Driven two-mode Jaynes–Cummings model: second level of a sector

A doublet (σz = ±1, σ₊ = σ₋† = |↑⟩⟨↓|) couples to untruncated oscillators a and b. In units of a's quantum,
H = a†a + 1.25b†b + 0.5σz + 0.2(abσ₊ + a†b†σ₋) + 0.25(σ₊ + σ₋).
Enclose the second-lowest eigenvalue E among the states that H connects to |0,0,↓⟩ (no quanta in a, none in b).

Bounds are rounded outwards (lower ones down, upper ones up). Gaps and percentage errors come from the printed numbers.

abσ₊ annihilates |0,0,↓⟩, and σ₊ and a†b†σ₋ alternately generate |0,0,↓⟩, |0,0,↑⟩, |1,1,↓⟩, |1,1,↑⟩, |2,2,↓⟩, …. In this chain d(n) = ⟨n|H|n⟩ and β(n) = ⟨n−1|H|n⟩², counting sites from 0.
|j,j,↓⟩: d(2j) = j + 1.25j − 0.5 = 2.25j − 0.5, β(2j) = 0.04j².
|j,j,↑⟩: d(2j+1) = j + 1.25j + 0.5 = 2.25j + 0.5, β(2j+1) = 0.0625.
Thus d = −0.5, 0.5, 1.75, 2.75, 4, 5, 6.25, 7.25, … and β = 0, 0.0625, 0.04, 0.0625, 0.16, 0.0625, 0.36, 0.0625, ….

For any weight q > 0, a link can lower the energy by at most qψ(n)² + (β/q)ψ(n−1)², by a completed square. So H ≥ diag R, with R(n) = d(n) − q(n) − β(n+1)/q(n+1) and q(0) = 0. For the tail, q(2j) = j and q(2j+1) = 1 give
R(2j) = 2.25j − 0.5 − j − 0.0625 = 1.25j − 0.5625,
R(2j+1) = 2.25j + 0.5 − 1 − 0.04(j+1) = 2.21j − 0.54.
Beyond site 4, R(n) ≥ R(6) = 3.1875 ≥ x = 0.526, so there the pivots of H − x, eliminated inwards by p(n) = d(n) − x − β(n+1)/p(n+1), are at least q(n). From q(5) = 1, rounding down:
p(4): 3.474 − 0.0625/1 → 3.411
p(3): 2.224 − 0.16/3.411 → 2.177
p(2): 1.224 − 0.0625/2.177 → 1.195
p(1): −0.026 − 0.04/1.195 → −0.06
p(0): −1.026 + 0.0625/0.06 → 0.015
With one negative pivot, Sylvester's law of inertia allows at most one level below x, so E ≥ 0.526.

Cutting the chain after site 4 can only raise each level (Ritz). At x = 0.528, rounding up:
p(4): 3.472 → 3.472
p(3): 2.222 − 0.16/3.472 → 2.176
p(2): 1.222 − 0.0625/2.176 → 1.194
p(1): −0.028 − 0.04/1.194 → −0.061
p(0): −1.028 + 0.0625/0.061 → −0.003
Two are negative, so E < 0.528.

Likewise, with more digits and enough sites to converge, for levels 1 to 3:
level | uncoupled | lower | upper
1 | −0.5 | −0.5600 | −0.5599
2 | 0.5 | 0.5273 | 0.5274
3 | 1.75 | 1.7185 | 1.7186
Levels 1 and 2 stay at least 1.08 apart.

Levels 1 to 3 have the mean spacing D ≈ 1.14. Each row is a separate certificate, whose pivots keep more digits than the worked ones.
last site kept | lower (pivots) | upper (chain cut there) | gap/D | time
1 | 0.521 | 0.560 | 0.034 | 2 ms
2 | 0.5264 | 0.5281 | 0.0015 | 2 ms
3 | 0.527323 | 0.527351 | 2.5e-5 | 3 ms
4 | 0.52733451 | 0.52733481 | 2.6e-7 | 2 ms
5 | 0.5273347418 | 0.5273347436 | 1.6e-9 | 2 ms

The uncertified eigenvector's largest weights are 91.9% on |0,0,↑⟩, 5.4% on |0,0,↓⟩ and 2.6% on |1,1,↓⟩, with ⟨a†a⟩ ≈ 0.0261, ⟨b†b⟩ ≈ 0.0261 and ⟨σz⟩ ≈ 0.840. Second-order perturbation theory about site 1 gives 0.5 + 0.0625/1 − 0.04/1.25 ≈ 0.5305, which is too high by 0.28% of D.